Effective mass along ∇z from the ground state's density, in a tetragonal lattice with space group P4̄m2

In the infinite continuum, H = −∇² + (∇²√ρ)/√ρ has ground state √ρ, where

ρ = 1 + 0.2 C₁ + 0.2 C₂ + 0.2 C₃
C₁ = cos x + cos y
C₂ = cos z
C₃ = cos x sin z − cos y sin z

The coordinates are the phases of the reciprocal basis vectors, in which ∇² = ∂x² + ∂y² + 1.5∂z². For small k along ∇z the lowest band is φ|k|². Bound φ = m/m*, which is also a mean-field condensate's superfluid fraction at this density.

Bounds are rounded outwards (lower ones down, upper ones up). Percentages come from the printed numbers.

For periodic u, the state √ρ exp(iκ(z + u)) has energy κ²J, where J = ⟨ρ|∇(z + u)|²⟩ is a mean over the cell. The best u is exact to order κ², so φ = min J/1.5. Subdividing the cell proves 0.39 ≤ ρ ≤ 1.61, so φ ≥ 0.39. By Cauchy–Schwarz, any conserved current also gives a lower bound. A uniform one gives φ ≥ 1/⟨1/ρ⟩ ≥ 0.91, and straight streamlines (Leggett) the mean of each line's harmonic mean, φ ≥ 0.95. At fixed z, ρ averages to 1 + 0.2 cos z, so the best u(z) gives the harmonic mean of that, φ ≤ 0.980.

Any u has a residual r = ∇·ρ∇(z + u), and correcting it would lower J by exactly ⟨r (−∇·ρ∇)⁻¹ r⟩. Replacing ρ there by its extremes puts the minimum between J − R/0.39 and J − R/1.61, where R = ⟨r (−∇²)⁻¹ r⟩. These nine waves are needed, with −∇²f = tf:

wave | t | mean square
f₁ = sin z | 1.5 | 1/2
f₂ = cos x cos z − cos y cos z | 2.5 | 1/2
f₃ = cos x − cos y | 1 | 1
f₄ = cos x sin z + cos y sin z | 2.5 | 1/2
f₅ = cos 2x cos z − cos 2y cos z | 5.5 | 1/2
f₆ = sin 2z | 6 | 1/2
f₇ = cos x cos 2z − cos y cos 2z | 7 | 1/2
f₈ = cos x cos y sin 2z | 8 | 1/8
f₉ = cos 2x sin 2z + cos 2y sin 2z | 10 | 1/2

∇z·∇C₁ = 0, ∇z·∇C₂ = −1.5 f₁ and ∇z·∇C₃ = 1.5 f₂. So u = 0 has r = −0.3 f₁ + 0.3 f₂ and R = 0.3²×(1/2)/1.5 + 0.3²×(1/2)/2.5 ≈ 0.04800, giving 0.917 ≤ φ ≤ 0.981, which gains nothing from below. Next vary u in f₁ and f₂.

−∇·(C₁∇f₁) = (3/2) f₄
−∇·(C₂∇f₁) = (3/2) f₆
−∇·(C₃∇f₁) = −(3/2) f₇
−∇·(C₁∇f₂) = (7/4) f₅
−∇·(C₂∇f₂) = (1/2) f₃ + 2 f₇
−∇·(C₃∇f₂) = (3/2) f₆ − 4 f₈ + (5/4) f₉

With coefficients c₁ and c₂, J = 1.5 + 0.3 c₁ − 0.3 c₂ + 0.75 c₁² + 1.25 c₂². Near its minimum, u = −0.2 f₁ + 0.12 f₂ has J ≈ 1.45200 and
r = −0.012 f₃ + 0.06 f₄ − 0.042 f₅ + 0.024 f₆ − 0.108 f₇ + 0.096 f₈ − 0.03 f₉.
Then R ≈ 0.00209 (its largest parts being 40% from f₇, 34% from f₄ and 7.7% from f₅), so 0.9644 ≤ φ ≤ 0.9672. The best u has the symmetry of ∇z·∇ρ, and all such waves up to a cutoff give:

symmetrized waves in u | J/1.5 ≤ | φ ≥ | φ ≤ | width/(1 − φ) | time
4 with t ≤ 2.5 | 0.9675 | 0.9651 | 0.9669 | 5.4% | 0.9 ms
9 with t ≤ 5.5 | 0.9673 | 0.9653 | 0.9669 | 4.8% | 0.8 ms
20 with t ≤ 10 | 0.966478 | 0.966399 | 0.966459 | 0.18% | 1 ms
44 with t ≤ 17.5 | 0.9664472 | 0.9664381 | 0.9664450 | 0.021% | 2 ms
97 with t ≤ 31.5 | 0.96644335 | 0.96644308 | 0.96644329 | 0.00063% | 2 ms

So 1.03472186 ≤ m*/m ≤ 1.03472209. Second order in ρ − 1 gives 1 − 0.04800/1.5, which is provably too high, by about 4.6% of 1 − φ. Along ∇x, φ lies in [0.9750, 0.9751], so that direction is lighter.

Changing the modulation gives:

ρ | second order | certified φ
1 + 0.1 C₁ + 0.1 C₂ + 0.1 C₃ | 0.9920 | [0.9919, 0.9920]
1 + 0.2 C₂ + 0.2 C₃ | 0.9680 | [0.9671, 0.9672]
1 + 0.2 C₁ + 0.2 C₃ | 0.9880 | [0.9876, 0.9877]
1 + 0.2 C₁ + 0.2 C₂ | 0.9800 | [0.9792, 0.9793]